Barta bounds for the even (0,0) level of charges 1 and 1 in a plane at R = 0.4

An electron in ℝ² has H = −½Δ − 1/r_A − 1/r_B in atomic units, with A and B fixed 0.4 apart. With ξ = (r_A+r_B)/0.4 and η = (r_B−r_A)/0.4, the even (0,0) state is f(ξ)g(η), where f has no node and g has no node. We enclose its energy E without any integral.

Bounds are rounded outwards (lower ones down, upper ones up). Gaps come from the printed bounds.

The atomic ψ = exp(−2r_A) has Hψ/ψ = −2 − 1/r_B, which has no floor. With both cusps, exp(−2r_A − 2r_B) has Hψ/ψ = −4 − 4cos θ, where AB subtends θ at the electron, so −8 ≤ E ≤ 0.

For E = −(25/2)p², 2r_Ar_B(H−E) acts on fg as the sum of
X = −(ξ²−1)∂² − ξ∂ + p²(ξ²−1) − 0.8ξ and Y = −(1−η²)∂² + η∂ + p²(1−η²).
X's lowest eigenvalue α and Y's lowest β grow with p and cancel at this level, so α + β ≥ 0 at some p proves E ≥ −(25/2)p². By Barta's inequality they lie within the ranges of Xf/f and Yg/g for positive trial functions.

From below, take p = 0.649, t = (ξ−1)/(ξ+1) in [0,1), and f = (ξ+1)^(0.117) e^(−0.649ξ)h(t). Then Xf/f has the term (1.298×0.617 − 0.8)ξ ≥ 0.000866, and the rest is −0.21037 + 0.04481t − [t(1−t)²h″ + (0.5 − 4.362t + 1.266t²)h′]/h. Put h = exp(∫v dt) with v = −0.011. That makes the rest
−0.20487 − 0.00329t + 0.01417t² − 0.00012t³,
whose turning and end values are −0.20487 at t = 0, −0.20506 at 0.12 and −0.19411 at 1. Adding the ξ term's 0.000866, α ≥ −0.2042.
Put g = exp(∫v dη) with v = 0.216η − 0.011η³. Then Yg/g = 0.42120 − 0.42120η² − (1−η²)(0.216 + 0.01366η² − 0.00475η⁴ + 0.00012η⁶) + η(0.216η − 0.011η³)
= 0.20520 − 0.00286η² + 0.00741η⁴ − 0.00487η⁶ + 0.00012η⁸,
whose turning and end values are 0.20520 at η = 0, 0.20487 at ±0.51, 0.20521 at ±0.89 and 0.20500 at ±1. So β ≥ 0.2048, α + β ≥ 0.0006, and E ≥ −(25/2)(0.649)² ≥ −5.266. Here and below, coefficients are shown rounded, but each step and value uses the exact ones.

From above, take p = 0.647, and f = (ξ+1)^(0.118) e^(−0.647ξ)h(t). Then Xf/f has the term (1.294×0.618 − 0.8)ξ ≤ −0.000308, and the rest is −0.21169 + 0.04508t − [t(1−t)²h″ + (0.5 − 4.352t + 1.264t²)h′]/h. Put h = exp(∫v dt) with v = −0.015. That makes the rest
−0.20419 − 0.02043t + 0.01941t² − 0.00023t³,
whose turning and end values are −0.20419 at t = 0, −0.20960 at 0.53 and −0.20544 at 1. Adding the ξ term's −0.000308, α ≤ −0.2045.
Put g = exp(∫v dη) with v = 0.215η − 0.011η³. Then Yg/g = 0.41861 − 0.41861η² − (1−η²)(0.215 + 0.01323η² − 0.00473η⁴ + 0.00012η⁶) + η(0.215η − 0.011η³)
= 0.20361 − 0.00183η² + 0.00696η⁴ − 0.00485η⁶ + 0.00012η⁸,
whose turning and end values are 0.20361 at η = 0, 0.20347 at ±0.40, 0.20416 at ±0.91 and 0.20400 at ±1. So β ≤ 0.2042, α + β ≤ −0.0003, and E ≤ −(25/2)(0.647)² ≤ −5.232.

At p = 0.649, α's floor −0.2042 becomes −0.2095 without the coefficient −0.011. At p = 0.649, β's floor 0.2048 becomes −0.02 without the coefficient 0.216 and 0.1983 without the coefficient −0.011. Without (ξ+1)^(0.117), Xf/f would fall like −0.151ξ and give no bound.

Tuning p and the polynomials in the two exponents, of the listed degrees in t and η, gives these bounds on E. It starts from a fit to the finite-difference results below. The slack is how far the floors lie under α and β at the true p.
degrees | lower | upper | gap/(−E) | slack under α, β | time
0, 0 | −8.01 | −3.77 | 81% | 0.006, 0.2 | 7 ms
0, 2 | −5.35 | −4.87 | 9.1% | 0.006, 0.005 | 60 ms
1, 4 | −5.257 | −5.239 | 0.34% | 0.0003, 0.0001 | 0.1 s
1, 6 | −5.256 | −5.240 | 0.30% | 0.0003, 3×10⁻⁶ | 70 ms
2, 8 | −5.25380 | −5.25279 | 0.019% | 2×10⁻⁵, <10⁻⁶ | 80 ms
3, 12 | −5.253661 | −5.253574 | 0.0017% | 2×10⁻⁶, <10⁻⁶ | 0.1 s
4, 16 | −5.2536484 | −5.2536393 | 0.00017% | <10⁻⁶, <10⁻⁶ | 0.3 s

Finite differences, uncertified, give E ≈ −5.25365 and α = −β ≈ −0.2046. At degree 4, the best Yg/g touches its floor at ±0.52 (weight 0.65) and ±1.00 (weight 0.35), the weights being the Lagrange multipliers of the search for the highest floor. As a distribution these have ⟨η²⟩ = 0.53, against the true 0.53.